12 repelling beads joined by 11 springs into a tree

Classical beads a to l move in three dimensions. Each of the springs ab, bc, bl, cd, ck, de, ef, eg, eh, ei, ej has the energy r²/2, and each of the 66 pairs of beads adds 1/r², r being their distance. Springs can cross. Enclose the lowest energy E₀.

Bounds are rounded outwards (lower ones down, upper ones up) after allowing for numerical error, which can move even a round value, the best c is rounded down, and energies in other dimensions are rounded up. Unless stated otherwise, gaps come from the printed bounds, and shares of the gap are rounded so that they add up.

For any w > 0, 1/r² ≥ m(w) − wr²/2 with m = √(2w), and equality at w = 2/r⁴. Giving each pair a weight w leaves Σ m(w) plus a quadratic form in the positions, with the matrix Ω = L − L(w), where L is the springs' graph Laplacian and L(w) that of the weights. So Ω ⪰ 0 proves E₀ ≥ Σ m(w).

Equal weights. The degrees are 1, 3, 3, 2, 6, 1, 1, 1, 1, 1, 1, 1, and det(λ − L) = λ(λ − 1)⁵(λ⁶ − 17λ⁵ + 103λ⁴ − 273λ³ + 310λ² − 126λ + 12). Its lowest nonzero root, 0.135, must cover the eigenvalue 12w of L(w), so w = 0.01125 and E₀ ≥ 9.89.

Paths. There are 11, 22, 11, 12, 10 pairs at graph distances D = 1, 2, 3, 4, 5. Try w = c/D⁴. By Cauchy–Schwarz a pair's r² is at most D times the sum of r² along a shortest path, so it loads each spring there by c/D³, shared equally among such paths. The loads, divided by c, are
de: 1 + 6/8 + 7/27 + 12/64 + 10/125 = 2.2768
cd: 1 + 3/8 + 9/27 + 12/64 + 10/125 = 1.9758
bc: 1 + 4/8 + 5/27 + 7/64 + 10/125 = 1.8746
ef eg eh ei ej: 1 + 5/8 + 1/27 + 2/64 + 2/125 = 1.7093
ck: 1 + 2/8 + 3/27 + 5/64 = 1.4392
ab bl: 1 + 2/8 + 2/27 + 1/64 + 5/125 = 1.3797
Loads up to 1 keep Ω ⪰ 0, so c ≈ 0.4392. The unrounded c gives m ≈ 0.9373, 0.2343, 0.1041, 0.0586, 0.0375 and E₀ ≥ 17.68. Testing Ω directly allows c = 0.5629, for 20.02.

Free weights. E is convex in the Gram matrix of the beads, so its minimum in 11 dimensions is easy to find, and its unrounded distances give the best w, here rounded down.
pairs | D | r | w | m | r in 3D
ab bl | 1 | 1.311 | 0.676 | 1.1628 | 1.31
bc | 1 | 1.477 | 0.42 | 0.9165 | 1.48
cd | 1 | 1.492 | 0.403 | 0.8978 | 1.50
ck | 1 | 1.316 | 0.666 | 1.1541 | 1.32
de | 1 | 1.630 | 0.283 | 0.7523 | 1.66
ef eg eh ei ej | 1 | 1.431 | 0.476 | 0.9757 | 1.44–1.47
ac cl | 2 | 2.515 | 0.0499 | 0.3159 | 2.52
al | 2 | 2.042 | 0.114 | 0.4775 | 2.04
bd | 2 | 2.794 | 0.0328 | 0.2561 | 2.81
bk | 2 | 2.242 | 0.0791 | 0.3977 | 2.23
ce | 2 | 3.122 | 0.021 | 0.2049 | 3.16
df dg dh di dj | 2 | 2.445 | 0.056 | 0.3347 | 2.27–3.13
dk | 2 | 2.342 | 0.0665 | 0.3647 | 2.35
fg fh fi fj gh gi gj hi hj ij | 2 | 2.177 | 0.089 | 0.4219 | 1.97–2.86
ad dl | 3 | 3.729 | 0.0103 | 0.1435 | 3.75
ak kl | 3 | 3.115 | 0.0212 | 0.2059 | 3.10
be | 3 | 4.376 | 0.00545 | 0.1044 | 4.42
cf cg ch ci cj | 3 | 3.772 | 0.00988 | 0.1406 | 3.56–4.63
ek | 3 | 3.812 | 0.00946 | 0.1375 | 3.85
ae el | 4 | 5.238 | 0.00265 | 0.0728 | 5.28
bf bg bh bi bj | 4 | 4.954 | 0.00332 | 0.0815 | 4.56–5.87
fk gk hk ik jk | 4 | 4.402 | 0.00532 | 0.1032 | 3.90–5.27
af ag ah ai aj fl gl hl il jl | 5 | 5.775 | 0.00179 | 0.0598 | 5.13–6.69
Ω has the diagonal 0.117, 1.094, 1.341, 0.914, 3.296, 0.09, 0.09, 0.09, 0.09, 0.09, 0.11, 0.117, and exact elimination finds only the positive pivots 0.117, 0.197, 0.328, 0.238, 1.50, 0.0007, 0.0007, 0.0006, 0.0005, 0.0003, 0.0004. So E₀ ≥ 22.46. Weights of 14 digits (0.02 s) give 22.47, and with the best of 150 descents in 3D,
22.47 ≤ E₀ ≤ 22.76.

Relative to the upper bound, the gap is 57% with equal weights, 22% with paths, 12% with the best c and 1.3% with free weights. The relaxed optimum spans 7 dimensions (numerically), with Σx² = 59.6, 4.20, 2.37, 2.37, 2.37, 2.37, 2.09 along its principal axes. The trial has Σx² = 62.1, 8.16, 6.19. Of the gap, from unrounded values, 0.1% is the quadratic form Ω, and the tangents lose 99.9%, led by the rows of fg (63.8%), df (19.5%) and cf (5.4%). The best energies found in 1D (36.89) and in 2D (23.78) obey the same bound.